A lower bound worked in full for MgSiH with Si–H at 3.1 Å, (3e, 3o)

The model geometry is Cs, with these bond lengths in Å: Mg–Si 2.56; Si–H 1.55. Angle: H–Si–Mg 81°. From there Si–H is set to 3.1 Å, the pieces moving rigidly. H is the Coulomb Hamiltonian of 3 electrons in the 3 natural orbitals of a ²A″ CASSCF/cc-pVDZ solution, with 12 inner orbitals (10 a′, 2 a″) kept full.

Orbitals (Cs labels; main atomic weights):
1 (a′): σ(Si–H); H 1s 55%, Si 3p 41%
2 (a″): Si 3pπ
3 (a′): σ*(Si–H); Si 3p 52%, H 1s 44%

With E_pq = Σ_σ a†_pσ a_qσ, and leaving out the constant energy of the nuclei and inner orbitals, H = Σ h_pq E_pq + ½ Σ (pq|rs)(E_pq E_rs − δ_qr E_ps). The integrals below, rounded to whole millihartrees (mEh), define this finite model, whose lower bounds say nothing about the continuum. Those not related to them by permutation symmetry are zero.
h₁₁ = −819, h₂₂ = −705, h₃₃ = −730, h₁₃ = 49
(11|11) = 340, (22|22) = 333, (33|33) = 336, (11|22) = 218, (11|33) = 332, (22|33) = 238
(12|12) = 8, (13|13) = 147, (23|23) = 10
(11|13) = −88, (12|23) = 8, (13|22) = 67, (13|33) = −67

Enclose its lowest doublet energy E by a trial state and a certificate short enough to check.

Energy bounds are rounded outwards (lower ones down, upper ones up), and floors on eigenvalues and the certificate's constant are rounded down. Gaps come from the printed energies.

The determinant Φ with occupations |210⟩ has E₀ = 2h₁₁ + h₂₂ + (11|11) + 2(11|22) − (12|12) = −1575. These orthogonal functions have its spin:
E₃₁²Φ/2, with coupling to Φ (13|13) = 147, lies −2h₁₁ + 2h₃₃ − (11|11) + (33|33) − 2(11|22) + 2(22|33) + (12|12) − (23|23) = 212 above it
E₃₂E₂₁Φ, with squared norm 2 and coupling to Φ h₁₃ + (11|13) + (12|23) + (13|22) = 36
On Φ and these, H − E₀ has the lower triangle [0; 147, 212; 36, 33, 83]. The coefficients 1, −0.5, −0.08 give E ≤ −1575 − 96.5888/1.2628 ≤ −1651.48. Full CI, which is numerically exact, gives E ≤ −1653.732, so the correlation energy E₀ − E is 78.732 mEh.

On 3 electrons, H is a sum over pairs of K = (h + h′)/2 + v, where h and h′ act on the pair's two electrons and v is their repulsion. A doublet has on average 1.5 singlet and 1.5 triplet pairs. Each costs at least K's lowest eigenvalue for its spin (the D condition). The normalized pair 11 has 2×(−819)/2 + 340 = −479.0, and 12 has (−819 − 705)/2 + 218 ± 8. Here are K's blocks, as rounded lower triangles, each with a floor on its eigenvalues that was proved by exact elimination.
Singlet 11, 13, 22, 33: [−479.0; −89.8, −295.5; 8.0, 11.3, −372.0; 147.0, −60.1, 10.0, −394.0] ≥ −594.4
Singlet 12, 23: [−536.0; 99.5, −469.5] ≥ −607.7
Triplet 12, 23: [−552.0; −83.5, −489.5] ≥ −610.0
Triplet 13: −589.5
So E ≥ −1.5×607.7 − 1.5×610.0 ≥ −1826.6, a gap of 220% of the correlation energy.

Holes give the Q condition. The full shell has the Fock elements F₁₁ = −819 + 340 + 2×218 − 8 + 2×332 − 147 = 466, F₂₂ = −705 + 333 + 2×218 − 8 + 2×238 − 10 = 522, F₃₃ = −730 + 336 + 2×332 − 147 + 2×238 − 10 = 589 and F₁₃ = 20, and the energy tr(h + F) = −677. Its 3 holes have −F for h and the same repulsion, and form 1.5 singlet and 1.5 triplet pairs.
Singlet 11, 13, 22, 33: [−126.0; −138.6, −48.5; 8.0, 11.3, −189.0; 147.0, −108.9, 10.0, −253.0] ≥ −350.9
Singlet 12, 23: [−268.0; 65.0, −307.5] ≥ −355.7
Triplet 12, 23: [−284.0; −49.0, −327.5] ≥ −359.4
Triplet 13: −342.5
So E ≥ −677 − 1.5×355.7 − 1.5×359.4 ≥ −1749.7, a gap of 122%.

Subtracting squares first does better. Let γ_pq = ⟨E_pq⟩ and Γ_pq,rs = Σ_στ ⟨a†_pσ a†_qτ a_sτ a_rσ⟩ = Γ_qp,sr = Γ_rs,pq in a real state, so that ⟨H⟩ = Σ h_pq γ_pq + ½ Σ (pr|qs) Γ_pq,rs. ‖B‖² is ⟨B†B⟩ summed over any spin components, and P†_pq = a†_p↑a†_q↓ + a†_q↑a†_p↓ (one term if p = q).
s₁ = ‖P†₁₁ − 0.7P†₁₃ + 0.51P†₃₃‖² = 2.2401 − 1.49γ₁₁ − 0.7501γ₃₃ + 2.114γ₁₃ + 0.5Γ₁₁,₁₁ + 0.49Γ₁₃,₁₃ + 0.49Γ₁₃,₃₁ + 0.13005Γ₃₃,₃₃ − 1.4Γ₁₁,₁₃ + 0.51Γ₁₁,₃₃ − 0.714Γ₁₃,₃₃
s₂ = ‖P†₁₃ + 0.55P†₁₁ + 0.29P†₃₃‖² = 2.3866 − 1.3025γ₁₁ − 1.0841γ₃₃ − 1.68γ₁₃ + 0.15125Γ₁₁,₁₁ + Γ₁₃,₁₃ + Γ₁₃,₃₁ + 0.04205Γ₃₃,₃₃ + 1.1Γ₁₁,₁₃ + 0.1595Γ₁₁,₃₃ + 0.58Γ₁₃,₃₃

In ⟨H⟩ − 165.5s₁ − 9.4s₂, these coefficients change:
constant: −2.2401×165.5 − 2.3866×9.4 ≥ −393.18
γ₁₁: −819 + 1.49×165.5 + 1.3025×9.4 ≈ −560.16
γ₃₃: −730 + 0.7501×165.5 + 1.0841×9.4 ≈ −595.67
γ₁₃: 98 − 2.114×165.5 + 1.68×9.4 ≈ −236.08
Γ₁₁,₁₁: 170 − 0.5×165.5 − 0.15125×9.4 ≈ 85.83
Γ₁₃,₁₃: 332 − 0.49×165.5 − 9.4 ≈ 241.51
Γ₁₃,₃₁: 147 − 0.49×165.5 − 9.4 ≈ 56.51
Γ₃₃,₃₃: 168 − 0.13005×165.5 − 0.04205×9.4 ≈ 146.08
Γ₁₁,₁₃: −176 + 1.4×165.5 − 1.1×9.4 = 45.36
Γ₁₁,₃₃: 147 − 0.51×165.5 − 0.1595×9.4 ≈ 61.1
Γ₁₃,₃₃: −134 + 0.714×165.5 − 0.58×9.4 ≈ −21.29
Sharing each, unrounded, among its equal moments gives new integrals, and a new K.
Singlet 11, 13, 22, 33: [−388.51; −51.39, −279.90; 8.00, 11.31, −372.00; 61.10, −98.52, 10.00, −303.51] ≥ −420.59
Singlet 12, 23: [−406.58; 15.98, −402.33] ≥ −420.58
Triplet 12, 23: [−422.58; 0.02, −422.33] ≥ −422.59
Triplet 13: at least −392.92
So E ≥ −393.18 − 1.5×420.59 − 1.5×422.59 = −1657.95, a gap of 5.4%, and with the short trial state −1657.95 ≤ E ≤ −1651.48.

What each square buys, with the weights optimized afresh each time:
square | E ≥ with those up to it | E ≥ with all but it
s₁ | −1662.3 | −1826.4
s₂ | −1658.0 | −1662.3

A semidefinite program over all squares of aa, a†a† and a†a (DQG) certifies −1656.16 (a gap of 3.1%, in 0.03 s). Adding T1 and T2′, the sums of two squares of cubic operators whose three-electron terms cancel, gives −1653.733 (exact but for rounding).